Intermediate Hamiltonians for a spiked oscillator

In the continuum in three dimensions, H = −∇² + V(r) (ħ = 1, mass ½), with V(r) = r² + 1/r^(3/2). Bound the lowest level E with ℓ = 0 and with ℓ = 1, by splitting off a solvable harmonic Hamiltonian H₀ and projecting the rest on N functions. Errors, in brackets, are relative to the kinetic energy.

Bounds are rounded outwards (lower ones down, upper ones up). Errors come from the printed numbers.

Write H = H₀ + W with W > 0. By Cauchy–Schwarz, W ≥ Σ|i⟩(B⁻¹)ᵢⱼ⟨j| for any N functions, where Bᵢⱼ = ⟨i|1/W|j⟩. Bazley takes H₀'s lowest eigenstates, so the levels are bounded below by those of an N×N matrix, but capped at the first level of H₀ that is left out. Ritz's upper bound uses ⟨i|W|j⟩ in place of B⁻¹. Integrals and eigenvalues are enclosed in interval arithmetic, and errors are measured from the middle of a validated node count's interval. The tables give that matrix's lowest eigenvalue, the cap, and the resulting bounds.

For ℓ = 0, 4.1418 < E < 4.1419, with a kinetic energy near 1.22, and the next level is between 8.0437 and 8.0438, with a kinetic energy near 3.22. The base potential r² leaves W = 1/r^(3/2). H₀'s levels begin 3, 7 and 11, and its first two reduced radial functions are r e^(−r²/2) and (1 − 2r²/3)r e^(−r²/2). In the first, ⟨1/W⟩ ≈ 1.278457, whose inverse 0.782193 replaces ⟨W⟩ ≈ 1.38273. For N = 2, with normalized functions, B ≈ [[1.278457, −0.7828919], [−0.7828919, 2.397107]] and B⁻¹ ≈ [[0.977741, 0.319329], [0.319329, 0.521462]].
N | matrix's lowest | cap | lower | Ritz | lower, next level
1 | 3.782 | 7 | 3.78 (30%) | 4.39 (20%) | 7.00 (32%)
2 | 3.949 | 11 | 3.94 (17%) | 4.204 (5.1%) | 7.55 (15%)
3 | 4.012 | 15 | 4.01 (11%) | 4.176 (2.8%) | 7.73 (9.7%)
4 | 4.0441 | 19 | 4.044 (8.0%) | 4.165 (1.9%) | 7.81 (7.3%)
6 | 4.0764 | 27 | 4.076 (5.4%) | 4.155 (1.1%) | 7.89 (4.8%)

Lowering the base to r² − 6 makes W more nearly constant, but lowers the caps. In its lowest state, ⟨1/W⟩ ≈ 0.1398898, whose inverse 7.14848 replaces ⟨W⟩ ≈ 7.38273. For N = 2, with normalized functions, B ≈ [[0.1398898, −0.01253613], [−0.01253613, 0.1455738]] and B⁻¹ ≈ [[7.20408, 0.620381], [0.620381, 6.92279]].
N | matrix's lowest | cap | lower | Ritz | lower, next level
1 | 4.14848 | 1 | 1.00 (258%) | 4.39 (20%) | 1.00 (219%)
2 | 4.1033 | 5 | 4.103 (3.2%) | 4.204 (5.1%) | 5.00 (95%)
3 | 4.1054 | 9 | 4.105 (3.0%) | 4.176 (2.8%) | 7.973 (2.2%)
4 | 4.1093 | 13 | 4.109 (2.7%) | 4.165 (1.9%) | 7.976 (2.1%)
6 | 4.1156 | 21 | 4.115 (2.2%) | 4.155 (1.1%) | 7.988 (1.7%)
The cap sets the lower bound on E at N = 1.
The lowered base gives the better lower bound on E at N = 2, 3, 4 and 6.

For ℓ = 1, 5.656828 < E < 5.656829, with a kinetic energy near 2.28, and the next level is between 9.61352 and 9.61353, with a kinetic energy near 4.29. With the base r², H₀'s levels begin 5, 9 and 13, and its first two reduced radial functions are r²e^(−r²/2) and (1 − 2r²/5)r²e^(−r²/2). In the first, ⟨1/W⟩ ≈ 1.917686, whose inverse 0.521462 replaces ⟨W⟩ ≈ 0.691367. For N = 2, with normalized functions, B ≈ [[1.917686, −0.9096382], [−0.9096382, 2.924471]] and B⁻¹ ≈ [[0.611715, 0.190270], [0.190270, 0.401124]].
N | matrix's lowest | cap | lower | Ritz | lower, next level
1 | 5.521 | 9 | 5.52 (6.0%) | 5.692 (1.5%) | 9.00 (14%)
2 | 5.6022 | 13 | 5.602 (2.4%) | 5.6644 (0.33%) | 9.41 (4.7%)
3 | 5.6272 | 17 | 5.627 (1.3%) | 5.6600 (0.14%) | 9.51 (2.4%)
4 | 5.6381 | 21 | 5.638 (0.83%) | 5.6586 (0.078%) | 9.553 (1.4%)
6 | 5.64728 | 29 | 5.6472 (0.42%) | 5.65756 (0.032%) | 9.584 (0.69%)

Lowering the base to r² − 6 makes W more nearly constant, but lowers the caps. In its lowest state, ⟨1/W⟩ ≈ 0.1501255, whose inverse 6.66109 replaces ⟨W⟩ ≈ 6.69137. For N = 2, with normalized functions, B ≈ [[0.1501255, −0.006831698], [−0.006831698, 0.1519988]] and B⁻¹ ≈ [[6.67475, 0.300001], [0.300001, 6.59248]].
N | matrix's lowest | cap | lower | Ritz | lower, next level
1 | 5.66109 | 3 | 3.00 (117%) | 5.692 (1.5%) | 3.00 (154%)
2 | 5.65191 | 7 | 5.6519 (0.22%) | 5.6644 (0.33%) | 7.00 (61%)
3 | 5.65262 | 11 | 5.6526 (0.19%) | 5.6600 (0.14%) | 9.603 (0.25%)
4 | 5.65351 | 15 | 5.6535 (0.15%) | 5.6586 (0.078%) | 9.6042 (0.22%)
6 | 5.65467 | 23 | 5.6546 (0.098%) | 5.65756 (0.032%) | 9.6073 (0.15%)
The cap sets the lower bound on E at N = 1.
The lowered base gives the better lower bound on E at N = 2, 3, 4 and 6.